Three-index inequalities that P, Q and G leave violated

Example 1: methyl nitrite with its C–O2–N–O4 dihedral at 120°, in the valence orbitals of 6-31G

Methyl nitrite (CH₃NO₂, SMILES CON=O, with its heavy atoms numbered from the left), turned about its O2–N bond so that the dihedral C–O2–N–O4 is 120° (from 0°). Its nuclei are fixed at these points, in Å:
C 0.725 0.123 −1.429
O2 −0.189 −0.398 −0.471
N 0.062 −0.21 0.823
O4 −0.763 0.396 1.448
H5 1.715 −0.315 −1.276
H6 0.324 −0.146 −2.401
H7 0.8 1.208 −1.321
We keep 24 electrons in 19 localized RHF/6-31G valence orbitals, freeze 8 core electrons and leave out everything beyond the span of the intrinsic atomic orbitals (built on a minimal ANO-RCC basis). Filled in Hartree–Fock: 1 = σ(C–O2), 2 = σ(C–H5), 3 = σ(C–H6), 4 = σ(C–H7), 5 = sp(O2), 6 = p(O2), 7 = σ(O2–N), 8 = sp(N), 9 = σ(N–O4), 10 = π(N–O4), 11 = sp(O4), 12 = p(O4). Empty: 13 = σ*(C–O2), 14 = σ*(C–H5), 15 = σ*(C–H6), 16 = σ*(C–H7), 17 = σ*(O2–N), 18 = σ*(N–O4), 19 = π*(N–O4).

H is the Hamiltonian in these orbitals, defined by its integrals rounded to doubles, and E₀ is its lowest singlet energy, in this finite basis and not the continuum. Energies are in millihartree, measured from the Hartree–Fock energy, rounded to −243.51408 hartree. Hartree–Fock means the solution that our iterations reach, which need not be the lowest. Bounds are proved, rounding errors included, and other numbers are only computed. The bounds are rounded outwards, and the windows between them come from the printed numbers. A solve can stop short of its optimum, usually by under 0.1 millihartree, so two solves of the same program can differ slightly.

A lower bound L comes from a semidefinite program that writes H − L as a sum of squares, plus terms that vanish at this electron number and spin. The P, Q and G conditions supply the squares O†O in which O is a sum of terms a_p a_q (P), of terms a†_p a†_q (Q), or of terms a†_p a_q and a constant (G). The T2′ condition supplies (C + u)†(C + u) + (C + v)(C + v)†, whose three-body parts cancel. Here C is a sum of cubic terms a†_p a_q a_r, and u and v are sums of single annihilators. The T1 condition supplies C†C + CC† with C a sum of terms a_p a_q a_r. For a singlet, T1 and T2′ each split by the spin of C, into a doublet and a quartet part. The quartet part of T2′ has no u or v, so it is plain T2. The dual program minimizes the energy over one- and two-electron density matrices that give the vanishing terms a zero mean and no allowed square a negative one. No real state need have these relaxed density matrices. A square's mean is a quadratic form in its coefficients, so each condition says that this form's matrix has no negative eigenvalue. To write it, we normal-order the terms with respect to Hartree–Fock, and count distinct products of spin-orbital operators as orthonormal.

An upper bound comes from a trial state, for which we try two or more choices of orbitals and starting point, suggested by a rough solve with the whole T2′ doublet, and keep the most promising. Apart from the bound, we compute the state's second-order perturbation correction, from a random sample of its terms if there are too many to sum.

A selected-CI trial state of about 1 million determinants in localized orbitals gives E₀ ≤ −247.6, and second-order perturbation theory would lower its energy by 0.27. P, Q and G give E₀ ≥ −310.9, so the window between the bounds is 63.3 wide.

We show by hand that no state has the relaxed density matrices of P, Q and G. Any C that is cubic in creators and annihilators has {C†, C} = C†C + CC† ≥ 0, and this anticommutator is at most a two-electron operator. To find short C that violate it, we take the terms that weigh most in the lowest eigenvectors of the T1 and T2 matrices, up to 900 for each spin and symmetry, and run a beam search over sums of up to four of them. Here are a few, picked for both violation and variety, with their coefficients rounded to integers. Spin orbitals are written as an orbital's number and a spin, n is a†a, and means are in thousandths. Everything is real, so ⟨{B†, A}⟩ = ⟨{A†, B}⟩.

Inequality 1 is of type T2, on 3 = σ(C–H6), 15 = σ*(C–H6) and 19 = π*(N–O4).
Let C = a†19↓ a15↑ a3↑.
{C†, C} = n19↓ + n3↑ n15↑ − n3↑ n19↓ − n15↑ n19↓
operator | trial state | relaxed
n19↓ | 55.5 | 91.5
n3↑ n15↑ | 1.2 | 0.7
n3↑ n19↓ | 54.8 | 85.6
n15↑ n19↓ | 0.7 | 9.5
At the relaxed density matrices:
⟨{C†, C}⟩ = 91.5 + 0.7 − 85.6 − 9.5 = −2.9
That is negative, where the trial state gives 1.2. Imposing T2′ on this triple of orbitals, with every choice of spins and any u and v, raises the lower bound by 0.05.

Inequality 2 is of type T2, on 3 = σ(C–H6), 15 = σ*(C–H6) and 17 = σ*(O2–N).
Let A = a†17↑ a15↑ a3↑ and B = a†17↓ a15↓ a3↑.
{A†, A} = n17↑ + n3↑ n15↑ − n3↑ n17↑ − n15↑ n17↑
{B†, B} = n17↓ + n3↑ n15↓ − n3↑ n17↓ − n15↓ n17↓
{A†, B} = a†15↑ a†17↓ a15↓ a17↑
operator | trial state | relaxed
n17↑ | 25.80 | 29.76
n3↑ n15↑ | 1.21 | 0.73
n3↑ n17↑ | 25.28 | 23.44
n15↑ n17↑ | 0.32 | 7.69
a†15↑ a†17↓ a15↓ a17↑ | 0.01 | −1.06
n17↓ | 25.80 | 29.76
n3↑ n15↓ | 1.99 | 1.34
n3↑ n17↓ | 25.43 | 23.44
n15↓ n17↓ | 0.32 | 7.69
At the relaxed density matrices:
⟨{A†, A}⟩ = 29.76 + 0.73 − 23.44 − 7.69 = −0.64
⟨{B†, B}⟩ = 29.76 + 1.34 − 23.44 − 7.69 = −0.03
⟨{A†, B}⟩ = −1.06
Take C = A + B. Then ⟨{C†, C}⟩ = −0.64 − 0.03 − 2·1.06 = −2.79.
That is negative, where the trial state gives 3.47. Imposing T2′ on these triples of orbitals, with every choice of spins and any u and v, raises the lower bound by 0.02.

Inequality 3 is of type T2, on 2 = σ(C–H5), 4 = σ(C–H7), 16 = σ*(C–H7) and 19 = π*(N–O4).
Let A = a†19↓ a16↑ a4↑ and B = a†19↓ a16↑ a2↑.
{A†, A} = n19↓ + n4↑ n16↑ − n4↑ n19↓ − n16↑ n19↓
{B†, B} = n19↓ + n2↑ n16↑ − n2↑ n19↓ − n16↑ n19↓
{A†, B} = n16↑ a†4↑ a2↑ − n19↓ a†4↑ a2↑
operator | trial state | relaxed
n19↓ | 55.5 | 91.5
n4↑ n16↑ | 1.5 | 0.9
n4↑ n19↓ | 54.8 | 86.1
n16↑ n19↓ | 0.7 | 9.2
n16↑ a†4↑ a2↑ | 0.8 | 0.7
n19↓ a†4↑ a2↑ | 0.1 | −1.7
n2↑ n16↑ | 11.0 | 9.6
n2↑ n19↓ | 54.9 | 85.3
At the relaxed density matrices:
⟨{A†, A}⟩ = 91.5 + 0.9 − 86.1 − 9.2 = −2.9
⟨{B†, B}⟩ = 91.5 + 9.6 − 85.3 − 9.2 = 6.6
⟨{A†, B}⟩ = 0.7 + 1.7 = 2.4
Take C = 3A − B. Then ⟨{C†, C}⟩ = −9·2.9 + 6.6 − 6·2.4 = −33.9.
That is negative, where the trial state gives 20.2. Imposing T2′ on these triples of orbitals, with every choice of spins and any u and v, raises the lower bound by 0.06.

Inequality 4 is of type T1, on 4 = σ(C–H7), 10 = π(N–O4) and 16 = σ*(C–H7).
Let A = a16↑ a4↑ a10↓ and B = a10↑ a4↑ a16↓.
{A†, A} = 1 − n4↑ − n16↑ − n10↓ + n4↑ n16↑ + n4↑ n10↓ + n10↓ n16↑
{B†, B} = 1 − n4↑ − n10↑ − n16↓ + n4↑ n10↑ + n4↑ n16↓ + n10↑ n16↓
{A†, B} = a†16↑ a†10↓ a16↓ a10↑
operator | trial state | relaxed
n4↑ | 988.62 | 983.77
n16↑ | 11.56 | 16.01
n10↓ | 957.28 | 952.02
n4↑ n16↑ | 1.54 | 0.89
n4↑ n10↓ | 946.40 | 937.77
n10↓ n16↑ | 11.02 | 12.68
a†16↑ a†10↓ a16↓ a10↑ | 0.01 | −0.62
n10↑ | 957.28 | 952.02
n16↓ | 11.56 | 16.01
n4↑ n10↑ | 946.39 | 937.67
n4↑ n16↓ | 2.45 | 1.64
n10↑ n16↓ | 11.02 | 12.68
At the relaxed density matrices:
⟨{A†, A}⟩ = 1000 − 983.77 − 16.01 − 952.02 + 0.89 + 937.77 + 12.68 = −0.46
⟨{B†, B}⟩ = 1000 − 983.77 − 952.02 − 16.01 + 937.67 + 1.64 + 12.68 = 0.19
⟨{A†, B}⟩ = −0.62
Take C = A + B. Then ⟨{C†, C}⟩ = −0.46 + 0.19 − 2·0.62 = −1.51.
That is negative, where the trial state gives 3.92. Imposing T1 on these triples of orbitals, with every choice of spins, raises the lower bound by less than 0.01.

Inequality 5 is of type T1, on 3 = σ(C–H6), 13 = σ*(C–O2), 15 = σ*(C–H6) and 19 = π*(N–O4).
Let A = a19↑ a15↑ a3↑ and B = a15↑ a13↑ a3↑.
{A†, A} = 1 − n3↑ − n15↑ − n19↑ + n3↑ n15↑ + n3↑ n19↑ + n15↑ n19↑
{B†, B} = 1 − n3↑ − n13↑ − n15↑ + n3↑ n13↑ + n3↑ n15↑ + n13↑ n15↑
{A†, B} = a†19↑ a13↑ − n3↑ a†19↑ a13↑ − n15↑ a†19↑ a13↑
operator | trial state | relaxed
n3↑ | 988.70 | 984.21
n15↑ | 11.02 | 15.62
n19↑ | 55.52 | 91.54
n3↑ n15↑ | 1.21 | 0.73
n3↑ n19↑ | 54.84 | 83.86
n15↑ n19↑ | 0.63 | 6.24
a†19↑ a13↑ | −3.20 | −9.99
n3↑ a†19↑ a13↑ | −3.13 | −9.70
n15↑ a†19↑ a13↑ | −0.06 | 0.34
n13↑ | 14.91 | 23.66
n3↑ n13↑ | 14.12 | 15.81
n13↑ n15↑ | 0.25 | 7.78
At the relaxed density matrices:
⟨{A†, A}⟩ = 1000 − 984.21 − 15.62 − 91.54 + 0.73 + 83.86 + 6.24 = −0.54
⟨{B†, B}⟩ = 1000 − 984.21 − 23.66 − 15.62 + 15.81 + 0.73 + 7.78 = 0.83
⟨{A†, B}⟩ = −9.99 + 9.70 − 0.34 = −0.63
Take C = 2A + B. Then ⟨{C†, C}⟩ = −4·0.54 + 0.83 − 4·0.63 = −3.85.
That is negative, where the trial state gives 6.67. Imposing T1 on these triples of orbitals, with every choice of spins, raises the lower bound by less than 0.01.

Inequality 6 is of type T2, on 2 = σ(C–H5), 3 = σ(C–H6), 4 = σ(C–H7), 14 = σ*(C–H5) and 19 = π*(N–O4).
Let A = a†19↓ a14↑ a2↑, B = a†19↓ a14↑ a4↑ and D = a†19↓ a14↑ a3↑.
{A†, A} = n19↓ + n2↑ n14↑ − n2↑ n19↓ − n14↑ n19↓
{B†, B} = n19↓ + n4↑ n14↑ − n4↑ n19↓ − n14↑ n19↓
{D†, D} = n19↓ + n3↑ n14↑ − n3↑ n19↓ − n14↑ n19↓
{A†, B} = n14↑ a†2↑ a4↑ − n19↓ a†2↑ a4↑
{A†, D} = n14↑ a†2↑ a3↑ − n19↓ a†2↑ a3↑
{B†, D} = n14↑ a†4↑ a3↑ − n19↓ a†4↑ a3↑
operator | trial state | relaxed
n19↓ | 55.5 | 91.5
n2↑ n14↑ | 1.6 | 0.9
n2↑ n19↓ | 54.9 | 85.3
n14↑ n19↓ | 0.7 | 9.8
n14↑ a†2↑ a4↑ | 0.8 | 0.7
n19↓ a†2↑ a4↑ | 0.1 | −1.7
n14↑ a†2↑ a3↑ | 0.7 | 0.7
n19↓ a†2↑ a3↑ | 0.1 | −1.2
n4↑ n14↑ | 11.0 | 9.6
n4↑ n19↓ | 54.8 | 86.1
n14↑ a†4↑ a3↑ | −0.1 | −1.5
n19↓ a†4↑ a3↑ | 0.1 | −0.5
n3↑ n14↑ | 11.1 | 9.5
n3↑ n19↓ | 54.8 | 85.6
At the relaxed density matrices:
⟨{A†, A}⟩ = 91.5 + 0.9 − 85.3 − 9.8 = −2.7
⟨{B†, B}⟩ = 91.5 + 9.6 − 86.1 − 9.8 = 5.2
⟨{D†, D}⟩ = 91.5 + 9.5 − 85.6 − 9.8 = 5.6
⟨{A†, B}⟩ = 0.7 + 1.7 = 2.4
⟨{A†, D}⟩ = 0.7 + 1.2 = 1.9
⟨{B†, D}⟩ = −1.5 + 0.5 = −1.0
Take C = 3A − B − D. Then ⟨{C†, C}⟩ = −9·2.7 + 5.2 + 5.6 − 6·2.4 − 6·1.9 − 2·1.0 = −41.3.
That is negative, where the trial state gives 27.4. Imposing T2′ on these triples of orbitals, with every choice of spins and any u and v, raises the lower bound by 0.06.

Inequality 7 is of type T1, on 2 = σ(C–H5), 3 = σ(C–H6), 13 = σ*(C–O2), 15 = σ*(C–H6) and 16 = σ*(C–H7).
Let A = a15↑ a3↑ a2↓, B = a15↑ a2↑ a3↓, D = a16↑ a15↑ a13↓ and F = a15↑ a13↑ a16↓.
{A†, A} = 1 − n3↑ − n15↑ − n2↓ + n3↑ n15↑ + n2↓ n3↑ + n2↓ n15↑
{B†, B} = 1 − n2↑ − n15↑ − n3↓ + n2↑ n15↑ + n2↑ n3↓ + n3↓ n15↑
{D†, D} = 1 − n15↑ − n16↑ − n13↓ + n15↑ n16↑ + n13↓ n15↑ + n13↓ n16↑
{F†, F} = 1 − n13↑ − n15↑ − n16↓ + n13↑ n15↑ + n13↑ n16↓ + n15↑ n16↓
{A†, B} = a†3↑ a†2↓ a3↓ a2↑
{A†, D} = −a†3↑ a†2↓ a13↓ a16↑
{A†, F} = a†3↑ a†2↓ a16↓ a13↑
{B†, D} = −a†2↑ a†3↓ a13↓ a16↑
{B†, F} = a†2↑ a†3↓ a16↓ a13↑
{D†, F} = −a†16↑ a†13↓ a16↓ a13↑
operator | trial state | relaxed
n3↑ | 988.70 | 984.21
n15↑ | 11.02 | 15.62
n2↓ | 988.72 | 984.14
n3↑ n15↑ | 1.21 | 0.73
n2↓ n3↑ | 978.26 | 974.76
n2↓ n15↑ | 10.35 | 8.75
a†3↑ a†2↓ a3↓ a2↑ | 0.65 | −0.02
a†3↑ a†2↓ a13↓ a16↑ | 6.06 | 31.86
a†3↑ a†2↓ a16↓ a13↑ | 5.96 | 31.02
n2↑ | 988.72 | 984.14
n3↓ | 988.70 | 984.21
n2↑ n15↑ | 10.47 | 9.17
n2↑ n3↓ | 978.26 | 974.76
n3↓ n15↑ | 1.99 | 1.34
a†2↑ a†3↓ a13↓ a16↑ | 5.96 | 31.02
a†2↑ a†3↓ a16↓ a13↑ | 6.06 | 31.86
n16↑ | 11.56 | 16.01
n13↓ | 14.91 | 23.66
n15↑ n16↑ | 0.18 | 6.86
n13↓ n15↑ | 0.78 | 8.15
n13↓ n16↑ | 0.87 | 8.36
a†16↑ a†13↓ a16↓ a13↑ | 0.54 | 0.47
n13↑ | 14.91 | 23.66
n16↓ | 11.56 | 16.01
n13↑ n15↑ | 0.25 | 7.78
n13↑ n16↓ | 0.87 | 8.36
n15↑ n16↓ | 0.69 | 6.97
At the relaxed density matrices:
⟨{A†, A}⟩ = 1000 − 984.21 − 15.62 − 984.14 + 0.73 + 974.76 + 8.75 = 0.27
⟨{B†, B}⟩ = 1000 − 984.14 − 15.62 − 984.21 + 9.17 + 974.76 + 1.34 = 1.30
⟨{D†, D}⟩ = 1000 − 15.62 − 16.01 − 23.66 + 6.86 + 8.15 + 8.36 = 968.08
⟨{F†, F}⟩ = 1000 − 23.66 − 15.62 − 16.01 + 7.78 + 8.36 + 6.97 = 967.82
⟨{A†, B}⟩ = −0.02
⟨{A†, D}⟩ = −31.86
⟨{A†, F}⟩ = 31.02
⟨{B†, D}⟩ = −31.02
⟨{B†, F}⟩ = 31.86
⟨{D†, F}⟩ = −0.47
Take C = 15A + 12B + D − F. Then ⟨{C†, C}⟩ = 225·0.27 + 144·1.30 + 968.08 + 967.82 − 360·0.02 − 30·31.86 − 30·31.02 − 24·31.02 − 24·31.86 + 2·0.47 = −1217.93.
That is negative, where the trial state gives 2153.48. Imposing T1 on these triples of orbitals, with every choice of spins, raises the lower bound by 0.24.

Now we try longer operators. For each condition below we find the lowest eigenvector of its whole matrix at the relaxed density matrices of P, Q and G. We rank its cubic terms by their squared coefficient times their diagonal element's height above that eigenvalue. We take the highest, with every choice of spins on the same orbitals, and impose the condition on those alone, with any u and v for T2′. The eigenvalues are those of that smaller matrix, in thousandths. A negative eigenvalue is a violation, and any above −0.05 is shown as 0.

T1 doublet:
cubic terms | lowest eigenvalue | fifth | E₀ ≥ | gain
16 | −7.1 | −1.3 | −309.7 | 1.2
38 | −9.1 | −4.0 | −307.8 | 3.1
135 | −10.6 | −6.5 | −304.9 | 6.0
421 | −11.5 | −8.4 | −301.4 | 9.5
1296 | −12.0 | −10.1 | −295.6 | 15.3
2280 (all) | −12.0 | −11.2 | −287.9 | 23.0

T2 quartet:
cubic terms | lowest eigenvalue | fifth | E₀ ≥ | gain
10 | 0 | 0 | −310.9 | 0.0
30 | −3.8 | −0.2 | −310.4 | 0.5
100 | −8.2 | −2.8 | −308.5 | 2.4
300 | −9.9 | −5.8 | −305.1 | 5.8
1000 | −10.9 | −8.1 | −298.1 | 12.8
3249 (all) | −11.2 | −10.5 | −282.3 | 28.6

T2′ doublet:
cubic terms | lowest eigenvalue | fifth | E₀ ≥ | gain
17 | −1.1 | 0 | −310.9 | 0.0
49 | −9.7 | 0 | −309.8 | 1.1
153 | −18.2 | −2.7 | −306.7 | 4.2
481 | −26.6 | −6.9 | −297.8 | 13.1
1488 | −32.5 | −15.0 | −279.8 | 31.1
4071 | −35.2 | −23.8 | −257.8 | 53.1
6859 (all) | −35.6 | −28.6 | −250.3 | 60.6

Example 2: the molecule C₂H₄OSi (SMILES O=C=C[SiH3]) with its C3–Si bond stretched to 3.00 Å, in the valence orbitals of 6-31G

The definitions and methods carry over from above, with every symbol now referring to this example.

The molecule C₂H₄OSi (SMILES O=C=C[SiH3], with its heavy atoms numbered from the left), with its C3–Si bond stretched from 1.88 to 3.00 Å. Its nuclei are fixed at these points, in Å:
O 0.161 −2.678 0
C2 −0.451 −1.688 0
C3 −1.044 −0.546 0
Si 0.535 2.005 0
H5 −2.115 −0.476 0
H6 0.171 2.767 −1.198
H7 1.963 1.701 0
H8 0.171 2.767 1.198
We keep 22 electrons in 20 localized RHF/6-31G valence orbitals, freeze 16 core electrons and leave out everything beyond the span of the intrinsic atomic orbitals (built on a minimal ANO-RCC basis). Filled in Hartree–Fock: 1 = sp(O), 2 = pz(O), 3 = σ(O–C2), 4 = π(O–C2), 5 = σ(C2–C3), 6 = πz(C2–C3), 7 = σ(C3–Si), 8 = σ(C3–H5), 9 = σ(Si–H6), 10 = σ(Si–H7), 11 = σ(Si–H8). Empty: 12 = σ*(O–C2), 13 = π*(O–C2), 14 = πz*(O–C2–C3), 15 = σ*(C2–C3), 16 = σ*(C3–Si), 17 = σ*(C3–H5), 18 = σ*(Si–H6), 19 = σ*(Si–H7), 20 = σ*(Si–H8).

Energies are in millihartree, measured from the Hartree–Fock energy, rounded to −441.55957 hartree.

A selected-CI trial state of about 500,000 determinants in localized orbitals gives E₀ ≤ −259.1, and second-order perturbation theory would lower its energy by 0.74. P, Q and G give E₀ ≥ −348.3, so the window between the bounds is 89.2 wide.

Inequality 1 is of type T1, on 2 = pz(O), 6 = πz(C2–C3) and 14 = πz*(O–C2–C3).
Let C = a14↑ a6↑ a2↑.
{C†, C} = 1 − n2↑ − n6↑ − n14↑ + n2↑ n6↑ + n2↑ n14↑ + n6↑ n14↑
operator | trial state | relaxed
n2↑ | 986.2 | 955.4
n6↑ | 971.8 | 917.1
n14↑ | 41.0 | 45.4
n2↑ n6↑ | 958.1 | 877.1
n2↑ n14↑ | 28.1 | 18.5
n6↑ n14↑ | 16.6 | 7.1
At the relaxed density matrices:
⟨{C†, C}⟩ = 1000 − 955.4 − 917.1 − 45.4 + 877.1 + 18.5 + 7.1 = −15.2
That is negative, where the trial state gives 3.8. Imposing T1 on this triple of orbitals, with every choice of spins, raises the lower bound by 1.22.

Inequality 2 is of type T1, on 10 = σ(Si–H7), 16 = σ*(C3–Si) and 19 = σ*(Si–H7).
Let C = a19↑ a16↑ a10↓.
{C†, C} = 1 − n16↑ − n19↑ − n10↓ + n16↑ n19↑ + n10↓ n16↑ + n10↓ n19↑
operator | trial state | relaxed
n16↑ | 81.0 | 153.4
n19↑ | 15.0 | 22.4
n10↓ | 987.0 | 980.9
n16↑ n19↑ | 1.0 | 6.3
n10↓ n16↑ | 79.5 | 141.9
n10↓ n19↑ | 3.5 | 4.5
At the relaxed density matrices:
⟨{C†, C}⟩ = 1000 − 153.4 − 22.4 − 980.9 + 6.3 + 141.9 + 4.5 = −4.0
That is negative, where the trial state gives 1.0. Imposing T1 on this triple of orbitals, with every choice of spins, raises the lower bound by 0.19.

Inequality 3 is of type T2, on 2 = pz(O), 4 = π(O–C2), 6 = πz(C2–C3), 13 = π*(O–C2) and 14 = πz*(O–C2–C3).
Let A = a†13↓ a14↑ a6↑ and B = a†4↓ a6↑ a2↑.
{A†, A} = n13↓ + n6↑ n14↑ − n6↑ n13↓ − n13↓ n14↑
{B†, B} = n4↓ + n2↑ n6↑ − n2↑ n4↓ − n4↓ n6↑
{A†, B} = a†14↑ a†4↓ a13↓ a2↑
operator | trial state | relaxed
n13↓ | 33.9 | 56.6
n6↑ n14↑ | 16.6 | 7.1
n6↑ n13↓ | 31.0 | 43.3
n13↓ n14↑ | 6.7 | 22.0
a†14↑ a†4↓ a13↓ a2↑ | 11.7 | 17.9
n4↓ | 963.2 | 954.6
n2↑ n6↑ | 958.1 | 877.1
n2↑ n4↓ | 953.2 | 919.1
n4↓ n6↑ | 936.4 | 878.7
At the relaxed density matrices:
⟨{A†, A}⟩ = 56.6 + 7.1 − 43.3 − 22.0 = −1.6
⟨{B†, B}⟩ = 954.6 + 877.1 − 919.1 − 878.7 = 33.9
⟨{A†, B}⟩ = 17.9
Take C = 2A − B. Then ⟨{C†, C}⟩ = −4·1.6 + 33.9 − 4·17.9 = −44.1.
That is negative, where the trial state gives 36.1. Imposing T2′ on these triples of orbitals, with every choice of spins and any u and v, raises the lower bound by 0.44.

Inequality 4 is of type T2, on 2 = pz(O), 4 = π(O–C2), 6 = πz(C2–C3), 13 = π*(O–C2) and 14 = πz*(O–C2–C3).
Let A = a†13↑ a14↑ a6↑ and B = a†4↑ a6↑ a2↑.
{A†, A} = n13↑ − n6↑ n13↑ + n6↑ n14↑ − n13↑ n14↑
{B†, B} = n4↑ − n2↑ n4↑ + n2↑ n6↑ − n4↑ n6↑
{A†, B} = −a†4↑ a†14↑ a13↑ a2↑
operator | trial state | relaxed
n13↑ | 33.9 | 56.6
n6↑ n13↑ | 31.3 | 42.4
n6↑ n14↑ | 16.6 | 7.1
n13↑ n14↑ | 4.8 | 19.0
a†4↑ a†14↑ a13↑ a2↑ | −13.0 | −21.5
n4↑ | 963.2 | 954.6
n2↑ n4↑ | 952.1 | 914.0
n2↑ n6↑ | 958.1 | 877.1
n4↑ n6↑ | 936.5 | 879.7
At the relaxed density matrices:
⟨{A†, A}⟩ = 56.6 − 42.4 + 7.1 − 19.0 = 2.3
⟨{B†, B}⟩ = 954.6 − 914.0 + 877.1 − 879.7 = 38.0
⟨{A†, B}⟩ = 21.5
Take C = 2A − B. Then ⟨{C†, C}⟩ = 4·2.3 + 38.0 − 4·21.5 = −38.8.
That is negative, where the trial state gives 38.3. Imposing T2′ on these triples of orbitals, with every choice of spins and any u and v, raises the lower bound by 0.44.

Inequality 5 is of type T1, on 2 = pz(O), 6 = πz(C2–C3) and 14 = πz*(O–C2–C3).
Let A = a14↑ a6↑ a2↓, B = a6↑ a2↑ a14↓ and D = a14↑ a6↑ a6↓.
{A†, A} = 1 − n6↑ − n14↑ − n2↓ + n6↑ n14↑ + n2↓ n6↑ + n2↓ n14↑
{B†, B} = 1 − n2↑ − n6↑ − n14↓ + n2↑ n6↑ + n2↑ n14↓ + n6↑ n14↓
{D†, D} = 1 − n6↑ − n14↑ − n6↓ + n6↑ n14↑ + n6↑ n6↓ + n6↓ n14↑
{A†, B} = −a†14↑ a†2↓ a14↓ a2↑
{A†, D} = −a†2↓ a6↓ + n6↑ a†2↓ a6↓ + n14↑ a†2↓ a6↓
{B†, D} = −a†2↑ a†14↓ a6↓ a14↑
operator | trial state | relaxed
n6↑ | 971.8 | 917.1
n14↑ | 41.0 | 45.4
n2↓ | 986.2 | 955.4
n6↑ n14↑ | 16.6 | 7.1
n2↓ n6↑ | 959.0 | 879.4
n2↓ n14↑ | 36.8 | 31.8
a†14↑ a†2↓ a14↓ a2↑ | 8.7 | 13.3
a†2↓ a6↓ | 6.4 | 33.5
n6↑ a†2↓ a6↓ | 3.3 | 30.4
n14↑ a†2↓ a6↓ | 4.5 | 3.0
n2↑ | 986.2 | 955.4
n14↓ | 41.0 | 45.4
n2↑ n6↑ | 958.1 | 877.1
n2↑ n14↓ | 36.8 | 31.8
n6↑ n14↓ | 22.2 | 16.1
a†2↑ a†14↓ a6↓ a14↑ | −1.5 | −5.1
n6↓ | 971.8 | 917.1
n6↑ n6↓ | 960.1 | 856.4
n6↓ n14↑ | 22.2 | 16.1
At the relaxed density matrices:
⟨{A†, A}⟩ = 1000 − 917.1 − 45.4 − 955.4 + 7.1 + 879.4 + 31.8 = 0.4
⟨{B†, B}⟩ = 1000 − 955.4 − 917.1 − 45.4 + 877.1 + 31.8 + 16.1 = 7.1
⟨{D†, D}⟩ = 1000 − 917.1 − 45.4 − 917.1 + 7.1 + 856.4 + 16.1 = 0.0
⟨{A†, B}⟩ = −13.3
⟨{A†, D}⟩ = −33.5 + 30.4 + 3.0 = −0.1
⟨{B†, D}⟩ = 5.1
Take C = 2A + 2B − D. Then ⟨{C†, C}⟩ = 4·0.4 + 4·7.1 + 0.0 − 8·13.3 + 4·0.1 − 4·5.1 = −96.4.
That is negative, where the trial state gives 59.1. Imposing T1 on these triples of orbitals, with every choice of spins, raises the lower bound by 1.25.

Inequality 6 is of type T1, on 2 = pz(O), 4 = π(O–C2), 6 = πz(C2–C3), 7 = σ(C3–Si) and 14 = πz*(O–C2–C3).
Let A = a14↑ a2↑ a6↓, B = a6↑ a2↑ a14↓ and D = a14↑ a7↑ a4↓.
{A†, A} = 1 − n2↑ − n14↑ − n6↓ + n2↑ n14↑ + n2↑ n6↓ + n6↓ n14↑
{B†, B} = 1 − n2↑ − n6↑ − n14↓ + n2↑ n6↑ + n2↑ n14↓ + n6↑ n14↓
{D†, D} = 1 − n7↑ − n14↑ − n4↓ + n7↑ n14↑ + n4↓ n7↑ + n4↓ n14↑
{A†, B} = a†14↑ a†6↓ a14↓ a6↑
{A†, D} = a†2↑ a†6↓ a4↓ a7↑
{B†, D} = 0
operator | trial state | relaxed
n2↑ | 986.24 | 955.42
n14↑ | 41.04 | 45.42
n6↓ | 971.83 | 917.09
n2↑ n14↑ | 28.13 | 18.53
n2↑ n6↓ | 959.02 | 879.37
n6↓ n14↑ | 22.16 | 16.06
a†14↑ a†6↓ a14↓ a6↑ | 5.58 | 8.93
a†2↑ a†6↓ a4↓ a7↑ | 0.16 | 3.58
n6↑ | 971.83 | 917.09
n14↓ | 41.04 | 45.42
n2↑ n6↑ | 958.14 | 877.13
n2↑ n14↓ | 36.81 | 31.85
n6↑ n14↓ | 22.16 | 16.06
n7↑ | 918.74 | 910.64
n4↓ | 963.16 | 954.59
n7↑ n14↑ | 35.02 | 30.05
n4↓ n7↑ | 888.89 | 881.02
n4↓ n14↑ | 36.12 | 31.50
At the relaxed density matrices:
⟨{A†, A}⟩ = 1000 − 955.42 − 45.42 − 917.09 + 18.53 + 879.37 + 16.06 = −3.97
⟨{B†, B}⟩ = 1000 − 955.42 − 917.09 − 45.42 + 877.13 + 31.85 + 16.06 = 7.11
⟨{D†, D}⟩ = 1000 − 910.64 − 45.42 − 954.59 + 30.05 + 881.02 + 31.50 = 31.92
⟨{A†, B}⟩ = 8.93
⟨{A†, D}⟩ = 3.58
Take C = 6A − 3B − D. Then ⟨{C†, C}⟩ = −36·3.97 + 9·7.11 + 31.92 − 36·8.93 − 12·3.58 = −411.45.
That is negative, where the trial state gives 363.49. Imposing T1 on these triples of orbitals, with every choice of spins, raises the lower bound by 1.22.

Now we try longer operators.

T1 quartet:
cubic terms | lowest eigenvalue | fifth | E₀ ≥ | gain
10 | −16.5 | 0 | −346.1 | 2.2
30 | −17.3 | 0 | −345.4 | 2.9
100 | −18.0 | −2.1 | −344.0 | 4.3
300 | −18.3 | −5.9 | −341.6 | 6.7
1140 (all) | −18.3 | −10.6 | −334.2 | 14.1

T2 quartet:
cubic terms | lowest eigenvalue | fifth | E₀ ≥ | gain
10 | −4.7 | 0 | −348.2 | 0.1
30 | −11.4 | 0 | −348.0 | 0.3
100 | −18.0 | −2.9 | −346.8 | 1.5
300 | −21.0 | −8.5 | −341.9 | 6.4
1000 | −22.4 | −11.9 | −328.5 | 19.8
3800 (all) | −22.6 | −17.5 | −310.3 | 38.0

T2′ doublet:
cubic terms | lowest eigenvalue | fifth | E₀ ≥ | gain
18 | −1.8 | 0 | −348.3 | 0.0
53 | −19.8 | 0 | −347.4 | 0.9
152 | −38.2 | −4.7 | −344.8 | 3.5
450 | −49.4 | −16.1 | −333.9 | 14.4
1488 | −58.0 | −24.7 | −304.6 | 43.7
4024 | −61.0 | −34.7 | −276.7 | 71.6
8000 (all) | −61.3 | −40.0 | −263.3 | 85.0